Two coupled potential curves

(a) A particle on the line with two internal states has H = −d²/dx² + [[V₁, C], [C, V₂]] (ħ²/2m = 1), with V₁ = 4x² + 2x, V₂ = x² + 1 and C = 2x. Enclose its lowest energy E₀.
(b) As in (a), with V₁ = 4x² + 4x.

Bounds are rounded outwards (lower ones down, upper ones up). Gaps and percentages come from the rounded numbers as printed.

(a) Each channel obeys −d²/dx² ≥ W′ − W² with a W of its own. So with Uᵢ = Vᵢ + Wᵢ′ − Wᵢ², H ≥ E if U₁ > E and (U₁ − E)(U₂ − E) ≥ C² everywhere.

Take W₁ = W₂ = 2x/3 + 1/3, and E = 0. Then
  U₁ − E = 32x²/9 + 14x/9 + 5/9 = (32/9)(x + 7/32)² + 37/96
  U₂ − E = 5x²/9 − 4x/9 + 14/9
  (U₁ − E)(U₂ − E) − C² = 160x⁴/81 − 58x³/81 + 31x²/27 + 176x/81 + 70/81 = (x + 1/2)²[(160/81)(x − 109/160)² + 9521/4320] + (9/40)(x − 11/18)²
so E₀ ≥ 0.

Take W₁ = 3x/2 + 1/2 and W₂ = x/2, and E = 1/4. Then
  U₁ − E = 7x²/4 + x/2 + 1 = (7/4)(x + 1/7)² + 27/28
  U₂ − E = 3x²/4 + 5/4
  (U₁ − E)(U₂ − E) − C² = 21x⁴/16 + 3x³/8 − 17x²/16 + 5x/8 + 5/4 = (x + 1)²[(9/8)(x − 1)² + 3x²/16] + (x + 5/16)² + 7/256
so E₀ ≥ 1/4 = 0.25.

Upper bound. Put exp(−a(x − bᵢ)²/2) in channel i, with overlap exp(−a(b₁ − b₂)²/4). For a = 3/2, b₁ = −1/2 and b₂ = −1, the channels' energies are 3/4 + 4/3 = 25/12 and 3/4 + 1/3 + 2 = 37/12, and their coupling is −3e^(−3/32)/2. So E₀ ≤ 31/12 − √((1/2)² + 9e^(−3/16)/4) < 1.13.

So 0.25 ≤ E₀ ≤ 1.13, a gap of 54% of the height above the lower adiabatic curve's minimum (1.64). Numerically (uncertified) E₀ ≈ 1.088. On the same scale the lower bounds 0.00 and 0.25 miss it by 66% and 51%, and the upper by 2.6%.

(b) Take W₁ = W₂ = 2x/3 + 1/3, and E = −1. Then
  U₁ − E = 32x²/9 + 32x/9 + 14/9 = (32/9)(x + 1/2)² + 2/3
  U₂ − E = 5x²/9 − 4x/9 + 23/9
  (U₁ − E)(U₂ − E) − C² = 160x⁴/81 + 32x³/81 + 118x²/27 + 680x/81 + 322/81 = (160/81)(x² + x/10 − 1/2)² + (854/135)(x + 290/427)² + 722/1281
so E₀ ≥ −1.

Take W₁ = 3x/2 + 1 and W₂ = x/2 + 1/2, and E = −1/3. Then
  U₁ − E = 7x²/4 + x + 5/6 = (7/4)(x + 2/7)² + 29/42
  U₂ − E = 3x²/4 − x/2 + 19/12
  (U₁ − E)(U₂ − E) − C² = 21x⁴/16 − x³/8 − 53x²/48 + 7x/6 + 95/72 = (21/16)(x² − x/21 − 2/3)² + (9/14)(x + 91/108)² + 725/2592
so E₀ ≥ −1/3 > −0.334.

For a = 5/3, b₁ = −2/3 and b₂ = −1, the channels' energies are 5/6 + 6/5 − 8/9 = 103/90 and 5/6 + 3/10 + 2 = 47/15, and their coupling is −5e^(−5/108)/3. So E₀ ≤ 77/36 − √((179/180)² + 25e^(−5/54)/9) < 0.263.

So −0.334 ≤ E₀ ≤ 0.263, a gap of 34% of the height above the lower adiabatic curve's minimum (1.75). Numerically (uncertified) E₀ ≈ 0.2525. On the same scale the lower bounds −1.000 and −0.334 miss it by 72% and 34%, and the upper by 0.60%.